A lower bound from an effective Hamiltonian: the π electrons of oxazole with its C1–H6 bond stretched to 1.65 Å

Oxazole (C₃H₃NO, SMILES c1cocn1, with its heavy atoms numbered from the left), with its C1–H6 bond stretched from 1.07 to 1.65 Å. Bond lengths in Å: C1–C2 1.36; C4–N 1.29. We keep 6 electrons in 5 localized RHF/6-31G orbitals, and freeze the other 30. Filled in the mean field: 1 = p(O), 2 = π(C4–N), 3 = π(C1–C2). Empty: 4 = π*(C4–N), 5 = π*(C1–C2).
H = Σ h_pq E_pq + ½ Σ (pq|rs) (E_pq E_rs − δ_qr E_ps), where E_pq = a†_p↑ a_q↑ + a†_p↓ a_q↓. It is defined by these rounded integrals, in millihartree, with h_pq = h_qp and (pq|rs) = (qp|rs) = (rs|pq). Any others are small, and are set to zero.
h11 = −2398, h22 = −2056, h33 = −1949, h44 = −1751, h55 = −1663, h12 = −67, h13 = −75, h14 = 72, h15 = −67, h23 = −63, h24 = −9, h25 = 11, h34 = 15, h35 = 34, h45 = 66
(11|11) = 675, (11|22) = 280, (11|33) = 287, (11|44) = 356, (11|55) = 315, (22|22) = 485, (22|33) = 274, (22|44) = 465, (22|55) = 291, (33|33) = 438, (33|44) = 272, (33|55) = 442, (44|44) = 489, (44|55) = 288, (55|55) = 467
(12|12) = 12, (13|13) = 11, (14|14) = 57, (15|15) = 36, (23|23) = 18, (24|24) = 133, (25|25) = 28, (34|34) = 24, (35|35) = 125, (45|45) = 29
(11|12) = 10, (11|13) = 14, (11|14) = −119, (11|15) = 95, (11|23) = −20, (11|24) = 48, (11|25) = 1, (11|34) = −7, (11|35) = −45, (11|45) = −57, (22|12) = 2, (22|13) = −18, (22|14) = 49, (22|15) = 6, (22|23) = 7, (22|24) = −50, (22|25) = −57, (22|34) = −41, (22|35) = 29, (22|45) = 41, (33|12) = −12, (33|13) = 13, (33|14) = −4, (33|15) = −37, (33|23) = 15, (33|24) = −12, (33|25) = 40, (33|34) = 43, (33|35) = −3, (33|45) = −2, (44|12) = 14, (44|13) = −16, (44|14) = 32, (44|15) = 24, (44|23) = −9, (44|24) = −2, (44|25) = −52, (44|34) = −48, (44|35) = 12, (44|45) = 20, (55|12) = −16, (55|13) = 11, (55|14) = −12, (55|15) = −32, (55|23) = 19, (55|24) = −28, (55|25) = 38, (55|34) = 43, (55|35) = 4, (55|45) = 2
(12|13) = −3, (12|14) = 6, (12|15) = 4, (12|23) = −10, (12|24) = 34, (12|25) = −1, (12|34) = −9, (12|35) = −3, (12|45) = −8, (13|14) = −8, (13|15) = −3, (13|23) = −6, (13|24) = −2, (13|25) = 5, (13|34) = 8, (13|35) = −31, (13|45) = −10, (14|15) = −30, (14|24) = −3, (14|25) = −12, (14|34) = −13, (14|35) = 11, (14|45) = 21, (15|23) = −5, (15|24) = 7, (15|25) = −12, (15|34) = −12, (15|35) = −2, (15|45) = −10, (23|24) = −32, (23|25) = 3, (23|34) = 7, (23|35) = 33, (23|45) = 16, (24|25) = 20, (24|34) = −13, (24|35) = −10, (24|45) = −42, (25|34) = 20, (25|35) = 1, (25|45) = −13, (34|35) = −6, (34|45) = −4, (35|45) = 37

The aim is a lower bound on the lowest singlet level from a small matrix. The search is for the few configurations that have to be treated exactly. The exact low levels and their states were computed first, by diagonalization. No proof relies on them, but they were used to pose the problem, and help to choose where to start, which bounds to try or keep and when to stop. A ket such as |22ud0⟩ is the normalized, spin-adapted configuration with those occupations n1, n2, …, where u and d are single electrons that raise and lower the running spin by ½ (Condon–Shortley phases, creators in orbital order). Numbers are shown rounded, so 0.00 need not be exactly zero, and bounds are rounded outwards. Any number whose inputs aren't all shown comes from unrounded values, and a list of the lowest or largest may stop within a tie.

Setting up
E₁ ≤ E₂ ≤ … are the levels of H on the 50 singlet configurations of 6 electrons.
Measure energies from ⟨22200|H|22200⟩ = 2h11 + 2h22 + 2h33 + (11|11) + (22|22) + (33|33) + 4(11|22) + 4(11|33) + 4(22|33) − 2(12|12) − 2(13|13) − 2(23|23) = −2·2398 − 2·2056 − 2·1949 + 675 + 485 + 438 + 4·280 + 4·287 + 4·274 − 2·12 − 2·11 − 2·18 = −7926. The mean field of |22200⟩, F_pq = h_pq + Σ_r n_r [(pq|rr) − ½(pr|rq)], has F11 = −612, F22 = −493, F33 = −418, F44 = 221, F55 = 244, F12 = −73, F13 = −74, F23 = −78 and F45 = 46, with the rest at most 2 in size.
The lowest diagonal energies:
  |22200⟩ at 0
  ⟨22ud0|H|22ud0⟩ = F44 − F33 − (33|44) + 2(34|34) = 221 + 418 − 272 + 2·24 = 415 (π(C1–C2) → π*(C4–N))
  ⟨22u0d|H|22u0d⟩ = F55 − F33 − (33|55) + 2(35|35) = 244 + 418 − 442 + 2·125 = 470 (π(C1–C2) → π*(C1–C2))
  |2u20d⟩ at 502, |2u2d0⟩ at 515

Round 1
Gershgorin's theorem, with positive weights w, comes from a square (w_g c_f ± w_f c_g)² in the amplitudes of each two coupled configurations. Outside a chosen model space, it puts H above the diagonal matrix G_f = H_ff − R_f/w_f, with R_f = Σ |H_fg| w_g over the others outside. If the model space has m configurations, then by min-max level m + 1 is at least the lowest row G_f.
Take |22200⟩ as the model space. To reach a target t, start at w = 1 and keep raising each weight to the first whole number above R_f/(H_ff − t).
Take the target t = −270, the best for the fold below of ten that were tried, each raised by bisection as far as limited weights allow. 12 rows fall short, the worst needing 1295/883 = 1.5 for |u220d⟩, 1459/940 = 1.6 for |2udud⟩ and 1717/1116 = 1.5 for |u2dud⟩. The weights settle at 8 for |22ud0⟩, |2udud⟩ and |u2dud⟩; 7 for |2u20d⟩, |u22d0⟩ and |u220d⟩; 2 to 6 for 43 more. For example:
  |22ud0⟩: 415 − (119·8 to |2udud⟩ + 78.5·8 to |u2dud⟩ + 3675 to 31 others)/8 = −242
Let i and j run over a model space, and on the span of the other configurations let H be at least a diagonal matrix with entries b_f > e. Completing the square in their amplitudes folds them into the effective Hamiltonian M_ij = H_ij − Σ_f H_if H_fj/(b_f − e) (Löwdin's partitioning). As H − e has no more negative eigenvalues than M − e, and M falls as e rises, level k is at least the lesser of e and M's k-th eigenvalue.
Fold into |22200⟩, with b_f = G_f and e = −334. This e is a round value near the best one, which was found numerically. The largest terms:
  |22002⟩: coupling 125; H_ff = 711, b_f − e = 210
  |2uudd⟩: coupling 52; H_ff = 886, b_f − e = 94
  |20220⟩: coupling 133; H_ff = 808, b_f − e = 99
  |022ud⟩: coupling −42; H_ff = 1432, b_f − e = 196
Then:
  M11 = 0 − 133²/99 − 125²/210 − 52²/94 − … = −335.3
So E₁ ≥ −335.3.
A configuration with the coupling v to M's eigenvector costs the bound v²/(b_f − e), against a second-order estimate of v²/(H_ff − e). Moving it into the model space should save about the difference, but moving in a low configuration may instead raise every b_f.
Candidates:
  |22ud0⟩: H_ff = 415, v = 2.83, cost 0.087, estimate 0.011
  |22002⟩: H_ff = 711, v = 125, cost 75, estimate 15
  |2uudd⟩: H_ff = 886, v = 52, cost 29, estimate 2.2
  |2udud⟩: H_ff = 670, v = −10, cost 0.70, estimate 0.10
  |20220⟩: H_ff = 808, v = 133, cost 179, estimate 15
Moving in each pair, with a new scan of the targets for each:
  |22ud0⟩ and |22002⟩, with t = −190: E₁ ≥ −254
  |22ud0⟩ and |2uudd⟩, with t = −200: E₁ ≥ −283
  |22ud0⟩ and |2udud⟩, with t = −180: E₁ ≥ −263
  |22ud0⟩ and |20220⟩, with t = 0.2 H_ff − 310: E₁ ≥ −269
  |22002⟩ and |2uudd⟩, with t = 0.2 H_ff − 330: E₁ ≥ −275
  |22002⟩ and |2udud⟩, with t = −190: E₁ ≥ −275
  |22002⟩ and |20220⟩, with t = −240: E₁ ≥ −251
  |2uudd⟩ and |2udud⟩, with t = −210: E₁ ≥ −295
  |2uudd⟩ and |20220⟩, with t = −230: E₁ ≥ −261
  |2udud⟩ and |20220⟩, with t = −210: E₁ ≥ −269

Round 2
Take |22200⟩, |22002⟩ and |20220⟩ as the model space.
Take the target t = −240. 12 rows fall short, the worst needing 1251/853 = 1.5 for |u220d⟩, 1375/910 = 1.5 for |2udud⟩ and 1686/1086 = 1.6 for |u2dud⟩. The weights settle at 7 for |22ud0⟩, |2u20d⟩, |u22d0⟩, |u220d⟩, |2udud⟩ and |u2dud⟩; 2 to 6 for 41 more. For example:
  |22ud0⟩: 415 − (119·7 to |2udud⟩ + 78·7 to |u2dud⟩ + 3147 to 29 others)/7 = −232
Fold into |22200⟩, |22002⟩ and |20220⟩, with b_f = G_f and e = −251. The largest terms:
  |22ud0⟩: couplings 2.8, 52, 45; H_ff = 415, b_f − e = 19
  |2u20d⟩: couplings −1.4, −47, −59; H_ff = 502, b_f − e = 88
  |2ud20⟩: couplings 18, 0, −127; H_ff = 817, b_f − e = 216
  |2udud⟩: couplings −10, 42, 42; H_ff = 670, b_f − e = 29
  |u2dud⟩: couplings 1, −31, 0; H_ff = 846, b_f − e = 15
Then:
  M11 = 0 − 52²/106 − 33²/76 − 42²/147 − … = −96.5
  M22 = 711 − 52²/19 − 31²/15 − 42²/29 − … = 184.5
  M33 = 808 − 45²/19 − 127²/216 − 42²/29 − … = 322.1
  M23 = 0 − 52·45/19 − 42·42/29 − 47·59/88 + … = −267.0
  M12 = 125 + 10·42/29 − 52·17/106 − 2.8·52/19 + … = 119.8
M's lower triangle:
  |22200⟩: −96.5
  |22002⟩: 119.8, 184.5
  |20220⟩: 135.4, −267.0, 322.1
Its eigenvalues are −241.8, 120.9 and 531.0. So E₁ ≥ −251.
The eigenvector for E₁ is (0.78, −0.48, −0.41). Candidates:
  |22ud0⟩: H_ff = 415, v = −41.4, cost 90, estimate 2.6
  |2u20d⟩: H_ff = 502, v = 46, cost 24, estimate 2.8
  |2udud⟩: H_ff = 670, v = −45, cost 69, estimate 2.2
Moving in each pair, with a new scan of the targets for each:
  |22ud0⟩ and |2u20d⟩, with t = −150: E₁ ≥ −193
  |22ud0⟩ and |2udud⟩, with t = −140: E₁ ≥ −184
  |2u20d⟩ and |2udud⟩, with t = −150: E₁ ≥ −207

Round 3
Take |22200⟩, |22002⟩, |20220⟩, |22ud0⟩ and |2udud⟩ as the model space.
Take the target t = −140. 11 rows fall short, the worst needing 1128/731 = 1.5 for |u22d0⟩, 1229/753 = 1.6 for |u220d⟩ and 1558/986 = 1.6 for |u2dud⟩. The weights settle at 7 for |u22d0⟩, |u220d⟩ and |u2dud⟩; 6 for |22u0d⟩, |2u20d⟩ and |ud2ud⟩; 2 to 5 for 39 more. For example:
  |u22d0⟩: 591 − (215·4 to |02220⟩ + 125·4 to |u20d2⟩ + 3673 to 30 others)/7 = −128
Fold into |22200⟩, |22002⟩, |20220⟩, |22ud0⟩ and |2udud⟩, with b_f = G_f and e = −184. The largest terms:
  |2u2d0⟩: couplings 0, 0, 68, 61, 18; H_ff = 515, b_f − e = 66
  |2u20d⟩: couplings −1.4, −47, −59, 24, −110; H_ff = 502, b_f − e = 97
  |2ud20⟩: couplings 18, 0, −127, −3, 48; H_ff = 817, b_f − e = 85
  |2uudd⟩: couplings 52, 17, 17, −22, 178; H_ff = 886, b_f − e = 222
  |2u02d⟩: couplings 0, 59, 47, 50, 101; H_ff = 1188, b_f − e = 126
  |u22d0⟩: couplings 1.4, 0, −48, 64, 1.4; H_ff = 591, b_f − e = 56
Then:
  M11 = 0 − 36²/69 − 42²/101 − 33²/79 − … = −98.4
  M22 = 711 − 79²/74 − 89²/152 − 44²/46 − … = 390.6
  M33 = 808 − 127²/85 − 68²/66 − 48²/56 − … = 367.9
  M44 = 415 − 64²/56 − 78²/102 − 61²/66 − … = 80.7
  M23 = 0 − 47·59/97 − 59·47/126 − 133·125/874 + … = −89.2
M's lower triangle:
  |22200⟩: −98.4
  |22002⟩: 112.9, 390.6
  |20220⟩: 147.8, −89.2, 367.9
  |22ud0⟩: 15.3, 58.9, 42.1, 80.7
  |2udud⟩: −54.2, −12.6, −38.1, 151.1, 1.1
Its eigenvalues are −183.9, −122.5, 195.1, 381.7 and 471.5. So E₁ ≥ −184.

A trial state for E₁
Let ψ be the normalized lowest state in a trial space of selected configurations, with the mean μ (an upper bound), the residual r = (H − μ)ψ and the variance σ² = |r|². Select |22200⟩, |22002⟩, |20220⟩, |22ud0⟩ and |2udud⟩. Then μ = −42.5 and σ² = 17500. Here ψ = 0.97|22200⟩ − 0.16|22002⟩ − 0.15|20220⟩ + 0.03|2udud⟩ + 0.02|22ud0⟩.

Result
So E₁ lies in [−184, −42.5], a window of 141.5. Diagonalization gives E₁ = −59.3 and E₂ = 244 (computed).

A second case: 7 electrons in a doublet, with the same Hamiltonian

The aim is a lower bound on the lowest doublet level from a small matrix. The search is for the few configurations that have to be treated exactly. Again the exact levels and states were used to pose the problem, and help to choose where to start, which bounds to try or keep and when to stop.

Setting up
E₁ ≤ E₂ ≤ … are the levels of H on the 40 doublet configurations of 7 electrons.
Measure energies from ⟨222u0|H|222u0⟩ = −7705. The mean field of |222u0⟩ has F11 = −284.5, F22 = −94.5, F33 = −158, F44 = 465.5, F55 = 517.5, F12 = −57.5, F13 = −83.5, F14 = 17, F23 = −80.5, F25 = −32, F34 = −22 and F45 = 56, with the rest at most 13 in size.
The lowest diagonal energies:
  |222u0⟩ at 0
  ⟨2220u|H|2220u⟩ = F55 − F44 + ½(44|44) − (44|55) + ½(45|45) = 517.5 − 465.5 + ½·489 − 288 + ½·29 = 23 (π*(C4–N) → π*(C1–C2))
  ⟨2u2ud|H|2u2ud⟩ = F55 − F22 − (22|55) − ½(24|24) + 1.5(25|25) + (45|45) = 517.5 + 94.5 − 291 − ½·133 + 1.5·28 + 29 = 325.5 (π(C4–N) → π*(C1–C2))
  ⟨22udu|H|22udu⟩ = F55 − F33 − (33|55) + 1.5(34|34) + ½(35|35) = 517.5 + 158 − 442 + 1.5·24 + ½·125 = 332 (π(C1–C2) → π*(C1–C2))

Round 1
Take |222u0⟩ as the model space.
Take the target t = −270, the best for the fold below of ten that were tried, each raised by bisection as far as limited weights allow. 11 rows fall short, the worst needing 701/293 = 2.4 for |2220u⟩, 820/602 = 1.4 for |22udu⟩ and 1064/811.5 = 1.3 for |u22ud⟩. The weights settle at 8 for |2220u⟩; 5 for |22udu⟩, |22uud⟩ and |u22ud⟩; 2 to 4 for 35 more. For example:
  |2220u⟩: 23 − (133·3 to |2022u⟩ + 45·5 to |22uud⟩ + 1690 to 25 others)/8 = −266
Fold into |222u0⟩, with b_f = G_f and e = −312. This e is a round value near the best one, which was found numerically. The largest terms:
  |2220u⟩: coupling 46; H_ff = 23, b_f − e = 46
  |220u2⟩: coupling 125; H_ff = 738, b_f − e = 279
  |2u2ud⟩: coupling 65; H_ff = 325.5, b_f − e = 43
  |u2220⟩: coupling −33; H_ff = 667, b_f − e = 53
Then:
  M11 = 0 − 65²/43 − 125²/279 − 46²/46 − … = −312.95
So E₁ ≥ −313.
Candidates:
  |2220u⟩: H_ff = 23, v = 46, cost 46, estimate 6.3
  |22uud⟩: H_ff = 438, v = −13.5, cost 3.4, estimate 0.24
  |220u2⟩: H_ff = 738, v = 125, cost 56, estimate 15
  |2u2ud⟩: H_ff = 325.5, v = 65, cost 97, estimate 6.6
Moving in each one, with a new scan of the targets for each:
  |2220u⟩, with t = 0.2 H_ff − 260: E₁ ≥ −265
  |22uud⟩, with t = −240: E₁ ≥ −279
  |220u2⟩, with t = −270: E₁ ≥ −293
  |2u2ud⟩, with t = −260: E₁ ≥ −282

Round 2
Take |222u0⟩ and |2220u⟩ as the model space.
Take the target t = 0.2 H_ff − 260. 15 rows fall short, the worst needing 782/526 = 1.5 for |22udu⟩, 1051/693 = 1.5 for |u22ud⟩ and 1057/732 = 1.4 for |u22du⟩. The weights settle at 27 for |22uud⟩ and |u22ud⟩; 25 for |22udu⟩; 24 for |u2220⟩; 23 for |u22du⟩; 22 for |2u2ud⟩; 9 to 21 for 32 more. For example:
  |22uud⟩: 438 − (83·25 to |22udu⟩ + 76·27 to |u22ud⟩ + 12099 to 29 others)/27 = −163
Fold into |222u0⟩ and |2220u⟩, with b_f = 0.2 H_ff − 260 and e = −265. The largest terms:
  |22uud⟩: couplings −13, −45; H_ff = 438, b_f − e = 93
  |22udu⟩: couplings −13, 37; H_ff = 332, b_f − e = 71
  |220u2⟩: couplings 125, 6; H_ff = 738, b_f − e = 153
  |2u2ud⟩: couplings 65, 16; H_ff = 325.5, b_f − e = 70
  |2022u⟩: couplings −20, 133; H_ff = 824, b_f − e = 170
Then:
  M11 = 0 − 125²/153 − 65²/70 − 46²/127 − … = −251.3
  M22 = 23 − 133²/170 − 45²/93 − 42²/86 − … = −214.8
  M12 = 46 + 20·133/170 − 65·16/70 + 13·37/71 + … = 25.4
M's lower triangle:
  |222u0⟩: −251.3
  |2220u⟩: 25.4, −214.8
Its eigenvalues are −264.3 and −201.8. So E₁ ≥ −265.
The eigenvector for E₁ is (0.89, −0.46). Candidates:
  |22uud⟩: H_ff = 438, v = 8.7, cost 0.81, estimate 0.11
  |22udu⟩: H_ff = 332, v = −29, cost 12, estimate 1.4
  |220u2⟩: H_ff = 738, v = 109, cost 77, estimate 12
  |2u2ud⟩: H_ff = 325.5, v = 50.5, cost 36, estimate 4.3
  |2022u⟩: H_ff = 824, v = −78.45, cost 36, estimate 5.65
Moving in each pair, with a new scan of the targets for each:
  |22uud⟩ and |22udu⟩, with t = −110: E₁ ≥ −201
  |22uud⟩ and |220u2⟩, with t = −100: E₁ ≥ −191
  |22uud⟩ and |2u2ud⟩, with t = −110: E₁ ≥ −205
  |22uud⟩ and |2022u⟩, with t = −120: E₁ ≥ −209
  |22udu⟩ and |220u2⟩, with t = −130: E₁ ≥ −196
  |22udu⟩ and |2u2ud⟩, with t = −110: E₁ ≥ −192
  |22udu⟩ and |2022u⟩, with t = 0.2 H_ff − 220: E₁ ≥ −233
  |220u2⟩ and |2u2ud⟩, with t = −150: E₁ ≥ −209
  |220u2⟩ and |2022u⟩, with t = −160: E₁ ≥ −203
  |2u2ud⟩ and |2022u⟩, with t = −150: E₁ ≥ −216

Round 3
Take |222u0⟩, |2220u⟩, |22uud⟩ and |220u2⟩ as the model space.
Take the target t = −100. 10 rows fall short, the worst needing 689/432 = 1.6 for |22udu⟩, 937/641.5 = 1.5 for |u22ud⟩ and 1033/690.5 = 1.5 for |u22du⟩. The weights settle at 8 for |22udu⟩, |u22ud⟩, |u22du⟩ and |u2220⟩; 7 for |2u2ud⟩, |22u02⟩ and |u2202⟩; 3 to 6 for 29 more. For example:
  |22udu⟩: 332 − (52·8 to |u22du⟩ + 91·4 to |2202u⟩ + 2582 to 29 others)/8 = −88
Fold into |222u0⟩, |2220u⟩, |22uud⟩ and |220u2⟩, with b_f = G_f and e = −191. The largest terms:
  |22u20⟩: couplings 46, 4, 76, −37; H_ff = 608, b_f − e = 99
  |22udu⟩: couplings −13, 37, 83, −9.9; H_ff = 332, b_f − e = 103
  |2u2ud⟩: couplings 65, 16, 69.5, 40; H_ff = 325.5, b_f − e = 109
  |2022u⟩: couplings −20, 133, 0, 0; H_ff = 824, b_f − e = 238
  |u22ud⟩: couplings −27, 12, 76, −38; H_ff = 541.5, b_f − e = 95
  |u2du2⟩: couplings 2.8, −0.71, 32, −103; H_ff = 889.5, b_f − e = 134
Then:
  M11 = 0 − 65²/109 − 46²/99 − 37²/125 − … = −119.2
  M22 = 23 − 133²/238 − 42²/104 − 37²/103 − … = −149.7
  M33 = 438 − 83²/103 − 76²/95 − 76²/99 − … = 100.7
  M44 = 738 − 103²/134 − 83²/195 − 66²/278 − … = 526.7
  M34 = −26.9 + 76·38/95 + 76·37/99 − 69.5·40/109 + … = 36.4
M's lower triangle:
  |222u0⟩: −119.2
  |2220u⟩: 40.9, −149.7
  |22uud⟩: −31.5, −81.0, 100.7
  |220u2⟩: 113.0, 23.7, 36.4, 526.7
Its eigenvalues are −188.9, −133.0, 131.5 and 548.9. So E₁ ≥ −191.

A trial state for E₁
Select |222u0⟩, |2220u⟩, |22uud⟩ and |220u2⟩. Then μ = −48.895 and σ² = 20100. Here ψ = 0.83|222u0⟩ − 0.54|2220u⟩ − 0.13|220u2⟩ − 0.03|22uud⟩.

Result
So E₁ lies in [−191, −48.8], a window of 142.2. Diagonalization gives E₁ = −78.8 and E₂ = −3 (computed).